Barta bounds for the even (0,3) level of charges 1 and 1 in a plane at R = 6

An electron in ℝ² has H = −½Δ − 1/r_A − 1/r_B in atomic units, with A and B fixed 6 apart. With ξ = (r_A+r_B)/6 and η = (r_B−r_A)/6, the even (0,3) state is f(ξ)g(η), where f has no node and g has 3 nodes. We enclose its energy E without any integral.

Bounds are rounded outwards (lower ones down, upper ones up). Gaps come from the printed bounds.

For E = −(1/18)p², 2r_Ar_B(H−E) acts on fg as the sum of
X = −(ξ²−1)∂² − ξ∂ + p²(ξ²−1) − 12ξ and Y = −(1−η²)∂² + η∂ + p²(1−η²).
X's lowest eigenvalue α and Y's fourth β grow with p and cancel at this level, so α + β ≥ 0 at some p proves E ≥ −(1/18)p². Barta's inequality, applied between the nodes, keeps them within the ranges of Xf/f and Yg/g for trial functions with the right numbers of nodes. These ratios have poles unless Xf and Yg vanish at the nodes.

From below, take p = 2.1465, t = (ξ−1)/(ξ+1) in [0,1), and f = (ξ+1)^(2.2953) e^(−2.1465ξ)h(t). Then Xf/f has the term (4.293×2.7953 − 12)ξ ≥ 0.0002229, and the rest is −11.0014 − 4.1208t − [t(1−t)²h″ + (0.5 − 5.9954t − 3.0906t²)h′]/h. Put h = exp(∫v dt) with v = 0.672. That makes the rest
−11.3374 − 0.5434t + 2.9801t² − 0.4516t³,
whose turning and end values are −11.3374 at t = 0, −11.3625 at 0.09 and −9.3523 at 1. Adding the ξ term's 0.0002229, α ≥ −11.363.
Put g = η(η+0.8922)(η−0.8922)exp(∫v dη) with v = ℓ + η(η+0.8922)(η−0.8922)(−0.0339 + 0.0031η²), where ℓ ≈ 0.5669η has the least degree that makes Yg vanish at −0.8922, 0 and 0.8922. Then Yg/g = 4.6075 − 4.6075η² − (1−η²)(0.5938 + 0.2435η² − 0.0277η⁴ + 0.0050η⁶ − 0.0002η⁸ + (1×10⁻⁵)η¹⁰) + η(0.5938η − 0.0364η³ + 0.0031η⁵) − (−7.3498 − 3.6635η² + 0.2269η⁴ − 0.0186η⁶), the last bracket coming from differentiating the factor η(η+0.8922)(η−0.8922). That is
11.3634 + 0.0001η² + 0.0079η⁴ − 0.0110η⁶ + 0.0052η⁸ − 0.0002η¹⁰ + (1×10⁻⁵)η¹²,
which runs from 11.3634 at η = 0 to 11.3655 at ±1. So β ≥ 11.363, α + β ≥ 0, and E ≥ −(1/18)(2.1465)² ≥ −0.2560. Here and below, coefficients are shown rounded, but each step and value uses the exact ones.

From above, take p = 2.113, and f = (ξ+1)^(2.3395) e^(−2.113ξ)h(t). Then Xf/f has the term (4.226×2.8395 − 12)ξ ≤ −0.000273, and the rest is −11.0565 − 4.3035t − [t(1−t)²h″ + (0.5 − 5.773t − 3.179t²)h′]/h. Put h = exp(∫v dt) with v = 0.4808. That makes the rest
−11.2969 − 1.7590t + 1.9908t² − 0.2312t³,
whose turning and end values are −11.2969 at t = 0, −11.7081 at 0.48 and −11.2963 at 1. Adding the ξ term's −0.000273, α ≤ −11.296.
Put g = η(η+0.8915)(η−0.8915)exp(∫v dη) with v = ℓ + η(η+0.8915)(η−0.8915)(−0.0318 + 0.003η²), where ℓ ≈ 0.5490η has the least degree that makes Yg vanish at −0.8915, 0 and 0.8915. Then Yg/g = 4.4648 − 4.4648η² − (1−η²)(0.5743 + 0.2272η² − 0.0243η⁴ + 0.0046η⁶ − 0.0002η⁸ + (9×10⁻⁶)η¹⁰) + η(0.5743η − 0.0342η³ + 0.003η⁵) − (−7.4008 − 3.5400η² + 0.2136η⁴ − 0.018η⁶)
= 11.2913 − 0.0034η² + 0.0037η⁴ − 0.0079η⁶ + 0.0048η⁸ − 0.0002η¹⁰ + (9×10⁻⁶)η¹²,
which runs from 11.2913 at η = 0 to 11.2883 at ±1. So β ≤ 11.292, α + β ≤ −0.004, and E ≤ −(1/18)(2.113)² ≤ −0.2480.

At p = 2.1465, α's floor −11.363 becomes −15.13 without the coefficient 0.672. At p = 2.1465, β's floor 11.363 becomes 7.47 with the node ±0.8922 at ±0.8422, 3.98 with the node ±0.8922 at ±0.9422, 11.321 without the coefficient −0.0339 and 11.362 without the coefficient 0.0031. Without (ξ+1)^(2.2953), Xf/f would fall like −9.8535ξ and give no bound.

Tuning p, the nodes and the polynomials in the two exponents, of the listed degrees in t and η, gives these bounds on E. It starts from a fit to the finite-difference results below. The slack is how far the floors lie under α and β at the true p.
degrees | lower | upper | gap/(−E) | slack under α, β | time
0, 2 | −0.387 | −0.231 | 61% | 4, 0.04 | 50 ms
0, 4 | −0.384 | −0.233 | 59% | 4, 0.0006 | 70 ms
1, 6 | −0.2559 | −0.2484 | 2.9% | 0.03, 3×10⁻⁵ | 70 ms
1, 8 | −0.2559 | −0.2484 | 2.9% | 0.03, <10⁻⁶ | 90 ms
2, 10 | −0.25497 | −0.25445 | 0.20% | 0.008, <10⁻⁶ | 0.1 s
3, 14 | −0.254568 | −0.254528 | 0.016% | 0.0002, <10⁻⁶ | 0.1 s
4, 18 | −0.2545606 | −0.2545574 | 0.0013% | 5×10⁻⁵, <10⁻⁶ | 0.4 s

Finite differences, uncertified, give E ≈ −0.254558 and α = −β ≈ −11.35, with g vanishing at η ≈ ±0.892.